TM gap above band 2 of a centred rectangular photonic crystal of round rods, with plane group c2mm

Light in the plane of an infinite crystal obeys −∇²E = (2πν)² εE, for the field perpendicular to the plane, where ν is 1 over the vacuum wavelength. The cell is spanned by perpendicular vectors of lengths 1 and 1.25, with the extra translation (1/2, 1/2). With centres in fractional coordinates, ε = 16 in discs of radius 0.07 centred at (0, 0.35) and (0, 0.65); ε = 16 in discs of radius 0.1 centred at (1/4, 0) and (1/4, 1/2); and ε = 1 elsewhere. Bound max ν₂(k) and min ν₃(k) over the Brillouin zone.

Bounds, including that on |k|, are rounded outwards (lower ones down, upper ones up). So are the percentages that bound gap/midgap, which come from the printed bounds on ν.

Wave vectors are listed in the reciprocal basis, so exp(2πi G·r) is periodic for integers G = (h, j) with h + j even, and |G|² = h² + 0.64j². The discs fill f = 4×π×0.07²/1.25 ≈ 0.04926 and 4×π×0.1²/1.25 ≈ 0.10053 of the cell. So ε has mean 3.247 and Fourier coefficients 15 × Σ f F S, where F = 2J₁(x)/x at x = 2π|G| × radius, and S is the mean of exp(−2πi G·r) over the centres. These are the first few, with each entry calculated from unrounded values:

G | G² | x | F | S | coefficient
(1, 1) | 1.64 | 0.56, 0.80 | 0.961, 0.921 | −0.588, 0 | −0.417
(0, 2) | 2.56 | 0.70, 1.01 | 0.939, 0.879 | −0.309, 1 | 1.111
(2, 0) | 4 | 0.88, 1.26 | 0.906, 0.815 | 1, −1 | −0.560
(2, 2) | 6.56 | 1.13, 1.61 | 0.850, 0.709 | −0.309, −1 | −1.264
(1, 3) | 6.76 | 1.14, 1.63 | 0.845, 0.702 | 0.951, 0 | 0.594
(3, 1) | 9.64 | 1.37, 1.95 | 0.784, 0.594 | −0.588, 0 | −0.341
(0, 4) | 10.24 | 1.41, 2.01 | 0.772, 0.573 | −0.809, 1 | 0.403

Write [g] for a function's matrix in the kept plane waves. Ritz's method, with [ε], gives upper bounds. By Cauchy–Schwarz, multiplication by a positive g is at least the operator that is [1/g]⁻¹ on those waves and 0 on the rest. Apply that to g = c − ε, with a constant c > 16. The omitted waves then decouple and see ε = c. So replacing [ε] by c − [1/g]⁻¹ gives lower bounds, so long as each omitted wave has |k + G|² ≥ cν².

For example, at k = (1/2, 1/2) keep the two waves with |k + G|² = 0.41, the next having 1.69. The better standing wave puts 0.1498 + 0.0278 of its square in the discs, so ν₁² ≤ 0.41/(0.1776×16 + 0.8224×1), or ν₁ ≤ 0.335. For ν = 0.255, c ≈ 25.99, and the replacement's larger eigenvalue is c − 1/(0.1776×0.10010 + 0.8224×0.040016) ≈ 6.261, at most |k|²/ν² ≈ 6.305. So ν₁ ≥ 0.255 there.

Symmetry and time reversal leave 1/4 of the zone, a quadrilateral with corners Γ = (0, 0), (0, 1), (41/50, 0) and (9/50, 1). There |k| ≤ 0.820, so c = (least omitted |G| − 0.820)²/0.64², rounded down, serves up to ν = 0.64. Where a coarse search puts the edges:

waves | next G² | c | ν₂ at Γ | ν₃ at (0, 1) | time
17 | 9.64 | 12.7 | ≤ 0.491, no lower bound | ≤ 0.510, no lower bound | 3 ms
41 | 23.04 | 38.6 | [0.457, 0.473] | [0.465, 0.497] | 6 ms
131 | 66.56 | 131 | [0.4687, 0.4711] | [0.4871, 0.4902] | 27 ms
349 | 179.84 | 387 | [0.47028, 0.47072] | [0.48925, 0.48989] | 0.2 s

With 349 waves, the symmetry points and corners have:

k | vacuum ν² | ν₂ | ν₃
Γ | 0, 41/25 (×4) | [0.470, 0.471] | [0.599, 0.601]
(1/2, 1/2) | 0.41 (×2), 1.69 (×2) | [0.347, 0.348] | [0.572, 0.573]
(0, 1) | 16/25 (×2), 1 (×2) | [0.437, 0.439] | [0.489, 0.490]
(41/50, 0) | 0.67 (×3) | [0.407, 0.409] | [0.498, 0.499]

The quadratic form is convex in k. So on a triangle, the top Ritz value in the centre's two lowest states is greatest at a corner, and bounds ν₂ from above. Five triangles give ν₂ ≤ 0.5213:

corners | its ν there
Γ, (0, 1), (9/50, 1) | 0.5213, 0.4462, 0.4301
Γ, (41/100, 0), (1/2, 1/2) | 0.5155, 0.4355, 0.3935
Γ, (1/2, 1/2), (9/100, 1/2) | 0.5187, 0.3886, 0.4527
(9/100, 1/2), (1/2, 1/2), (9/50, 1) | 0.4687, 0.3546, 0.4223
(41/100, 0), (41/50, 0), (1/2, 1/2) | 0.4481, 0.4237, 0.3656

For ν₃, take the lower-bound form, replace it by its tangent in k at the centre, and add a large penalty, of rank two, on its own two lowest states there. The least eigenvalue is then at most ν₃², and concave in k, so it's least at a corner. Five triangles give ν₃ ≥ 0.4400, as the worst cell keeps the better bound that the same test gave on a larger cell, from which it was cut:

corners | its ν there | bound kept from a larger cell
Γ, (0, 1), (9/100, 1/2) | 0.5774, 0.4040, 0.5611 | 0.4400 on Γ, (0, 1), (9/50, 1)
Γ, (1/2, 1/2), (9/100, 1/2) | 0.5784, 0.5434, 0.5572 | –
Γ, (41/50, 0), (1/2, 1/2) | 0.5596, 0.4401, 0.5492 | –
(9/100, 1/2), (0, 1), (9/50, 1) | 0.5392, 0.4687, 0.4779 | –
(9/100, 1/2), (1/2, 1/2), (9/50, 1) | 0.5486, 0.5594, 0.4513 | –

Now bisect the worst cell repeatedly, each half keeping its parent's bound if that is better.

triangles | max ν₂ ≤ | min ν₃ ≥ | gap/midgap ≥ | time
2 + 2 | 0.5536 | 0.3584 | not proved | 0.2 s
5 + 5 | 0.5213 | 0.4400 | not proved | 0.5 s
20 + 20 | 0.4731 | 0.4830 | 2.0% | 2.3 s
80 + 80 | 0.4708 | 0.4892 | 3.8% | 8.9 s

So 0.4708 < ν < 0.4892 has no TM mode. Conversely ν₂ ≥ 0.47028 at Γ and ν₃ ≤ 0.48989 at (0, 1), which encloses both edges and limits the ratio to 4.1%. Before rounding, the cutoff's uncertainty in those two levels makes up nearly all of the enclosures' combined width. Those two Ritz states hold 94% and 75% of their electric energy where ε = 16.

TE modes fill this gap: band 1 runs from 0 at Γ to above 0.639 at (41/50, 0).

With 143 waves and other sizes:

radius | max ν₂ | min ν₃
0.055, 0.085 | [0.514, 0.520] | [0.557, 0.563]
0.065, 0.095 | [0.482, 0.486] | [0.508, 0.513]
0.075, 0.105 | [0.455, 0.458] | [0.465, 0.470]
0.085, 0.115 | [0.432, 0.435] | [0.430, 0.434]